Ground-state bootstrap of coupled anharmonic modes

On the whole of ℝ³, with ħ = 1, H = 0.5p_x² + 0.25p_y² + 0.5p_z² + V and
  V = 2x² + 0.5x⁴ + 2y² + 0.1y⁴ − 2z² + z⁴ − 0.1xyz − 0.5xz − 0.1y²z².
Bound the ground energy E₀ on both sides.

Bounds, including derived ones, are rounded outwards (lower ones down, upper ones up). Widths, growth factors and percentages come from the printed numbers.

The ground state is invariant under (x, z) → (−x, −z). The partial derivatives of V are
  V_x = 2x³ − 0.1yz + 4x − 0.5z
  V_y = 0.4y³ − 0.2yz² − 0.1xz + 4y
  V_z = −0.2y²z + 4z³ − 0.1xy − 0.5x − 4z
Stationarity, ⟨[H, O]⟩ = 0, gives
  O = xp_x: ⟨p_x²⟩ = 2⟨x⁴⟩ − 0.1⟨xyz⟩ + 4⟨x²⟩ − 0.5⟨xz⟩
  O = yp_y: ⟨p_y²⟩ = 0.8⟨y⁴⟩ − 0.4⟨y²z²⟩ − 0.2⟨xyz⟩ + 8⟨y²⟩
  O = zp_z: ⟨p_z²⟩ = −0.2⟨y²z²⟩ + 4⟨z⁴⟩ − 0.1⟨xyz⟩ − 0.5⟨xz⟩ − 4⟨z²⟩
  O = p_y: 0.4⟨y³⟩ − 0.2⟨yz²⟩ − 0.1⟨xz⟩ + 4⟨y⟩ = 0
  O = xp_z − zp_x: −2⟨x³z⟩ − 0.2⟨xy²z⟩ + 4⟨xz³⟩ − 0.1⟨x²y⟩ + 0.1⟨yz²⟩ − 0.5⟨x²⟩ − 8⟨xz⟩ + 0.5⟨z²⟩ = 0
So E₀ = ⟨ε⟩, with ε = 1.5x⁴ + 0.3y⁴ − 0.3y²z² + 3z⁴ − 0.25xyz + 4x² − xz + 4y² − 4z².

Every state has ⟨O†O⟩ ≥ 0, and the ground state also has ⟨O†[H, O]⟩ ≥ 0, as O cannot lower its energy. For O = ∂_x + W, with a polynomial W, these are ⟨P⟩ ≥ 0 and ⟨N⟩ ≥ 0, where
  P = xV_x + W² − W_x, N = ½V_xx − 2WV_x + 0.5W_x² + 0.25W_y² + 0.5W_z², and likewise in the other variables, with their own ⟨p²⟩ from above as the first term of P.

From below:
  O = ∂_x + 2.1x − 0.2z: P₁ = 2x⁴ − 0.1xyz + 8.41x² − 1.34xz + 0.04z² − 2.1
  O = ∂_y + 2.8y: P₂ = 0.8y⁴ − 0.4y²z² − 0.2xyz + 15.84y² − 2.8
  O = ∂_z − 0.2x + 0.5z: P₃ = −0.2y²z² + 4z⁴ − 0.1xyz + 0.04x² − 0.7xz − 3.75z² − 0.5
  ε − 0.5P₁ − 0.25P₂ − 0.5P₃ = 0.5x⁴ + 0.1y⁴ − 0.1y²z² + z⁴ − 0.1xyz − 0.225x² + 0.02xz + 0.04y² − 2.145z² + 2
This equals 0.74 + Σ vᵀGv, where the positive pivots of G's Gaussian elimination show that it is a sum of squares:
  v = (z², y², xz, x², 1), G = [1, −0.069, 0, −0.01, −1.0725; −0.069, 0.1, 0, 0, 0.02; 0, 0, 0.02, 0, 0.01; −0.01, 0, 0, 0.5, −0.1495; −1.0725, 0.02, 0.01, −0.1495, 1.26], pivots ≈ 1.0, 0.095, 0.020, 0.50, 0.023
  v = (yz, x), G = [0.038, −0.05; −0.05, 0.074], pivots ≈ 0.038, 0.0082
Hence E₀ ≥ 0.74.

From above:
  O = ∂_x + 2.4x: N₄ = −9.6x⁴ + 0.48xyz − 16.2x² + 2.4xz + 4.88
  O = ∂_y + 2.9y: N₅ = −2.32y⁴ + 1.16y²z² + 0.58xyz − 22.6y² − 0.1z² + 4.1025
  O = ∂_z + 2.2z: N₆ = 0.88y²z² − 17.6z⁴ + 0.44xyz + 2.2xz − 0.1y² + 23.6z² + 0.42
  −ε − 0.233N₄ − 0.179N₅ − 0.172N₆ − 0.005V_y = 0.7368x⁴ + 0.11528y⁴ − 0.059y²z² + 0.0272z⁴ − 0.04134xyz − 0.002y³ + 0.001yz² − 0.2254x² + 0.0629xz + 0.0626y² − 0.0413z² − 0.02y − 1.9436275
This equals −2.01 + vᵀGv:
  v = (z², y², xz, x², y, 1), G = [0.0272, −0.0295, 0, −0.03, 0.0005, −0.02065; −0.0295, 0.11528, 0, 0, −0.001, 0.02; 0, 0, 0.06, 0, −0.02067, 0.03145; −0.03, 0, 0, 0.7368, 0, −0.1127; 0.0005, −0.001, −0.02067, 0, 0.0226, −0.01; −0.02065, 0.02, 0.03145, −0.1127, −0.01, 0.0663725], pivots ≈ 0.027, 0.083, 0.060, 0.69, 0.015, 0.0071
Hence E₀ ≤ 2.01.

Give weight 1 to x, y and z and weight 2 to each momentum. Both conditions, for all O up to a total weight, and stationarity, for products of two such O, form a semidefinite program in the moments. Its least and greatest ⟨H⟩ bound E₀, and its duals are checked exactly. The width between the bounds is relative to the zero-point energy, E₀ − min V ≈ 2.68.

constraints | free moments | lower | upper | width | seconds
⟨V⟩ with position moments only | 18 | −1.0314 | none | — | 0.02
weight 2, without ⟨O†[H, O]⟩ ≥ 0 | 16 | 0.81 | none | — | 0.04
weight 2 (13 operators) | 24 | 0.81 | 1.95 | 0.43 | 0.05
weight 3 (32 operators) | 68 | 1.607 | 1.87 | 0.098 | 0.4
weight 4 (71 operators) | 135 | 1.64427 | 1.721 | 0.029 | 4
weight 5 (140 operators) | 274 | 1.6446831 | 1.64482 | 5.1×10⁻⁵ | 66

Trial states give E₀ ≤ 1.656 (Hartree product) and E₀ ≤ 1.6446923 (24 oscillator states a variable). The bootstrap's upper bound passes the first at weight 5.

With constraints left out at weight 3, each bound's distance from the opposite end of the best interval, [1.6446831, 1.6446923], grows by the factor in brackets:

restriction | lower | upper
momenta appear in no product | 1.598 (×1.2) | 1.94 (×1.3)
⟨O†O⟩ only without momenta | −0.05 (×45) | 1.94 (×1.3)
⟨O†[H, O]⟩ ≥ 0 only to weight 2, stationarity kept | 0.81 (×22) | 1.95 (×1.4)
⟨O†O⟩ only to weight 2 | 0.82 (×22) | 1.95 (×1.4)
no O of weight 3 acts on x | 1.555 (×2.4) | 1.94 (×1.3)

The same constraints bound other means. The further columns are uncertified.

mean of | certified at weight 3 | a loose optimum at weight 2, without ⟨O†[H, O]⟩ ≥ 0 | Hartree product state
y | [0.0006, 0.0017] | 0.0025 | 0 within 10⁻⁴
x² | [0.2191, 0.2238] | 0.2459 | 0.22
y² | [0.1742, 0.1758] | 0.18 | 0.17
z² | [0.44, 0.80] | 1.08 | 0.58
x²y² | [0.0381, 0.0404] | 0.044 | 0.038
y²z² | [0.078, 0.142] | 0.19 | 0.10
xz | [0.027, 0.067] | 0.098 | 0 within 10⁻⁴
x⁴ | [0.1400, 0.1482] | 0.06048 | 0.14
p_x² | [1.1470, 1.1537] | 1.06 | 1.15

The loose optimum has ⟨x⁴⟩/⟨x²⟩² = 1.00, as if |x| took a single value, while the true ratio is in [2.79, 3.09]. A Gaussian with variances 0.22, 0.17 and 0.44 gives E₀ ≤ 1.775, above the best upper bound by 4.9% of the zero-point energy. The harmonic approximation min V + ½Σω, with min V ≈ −1.031 and ω ≈ 1.38, 2.01, 2.87, gives 2.099, which is provably too high.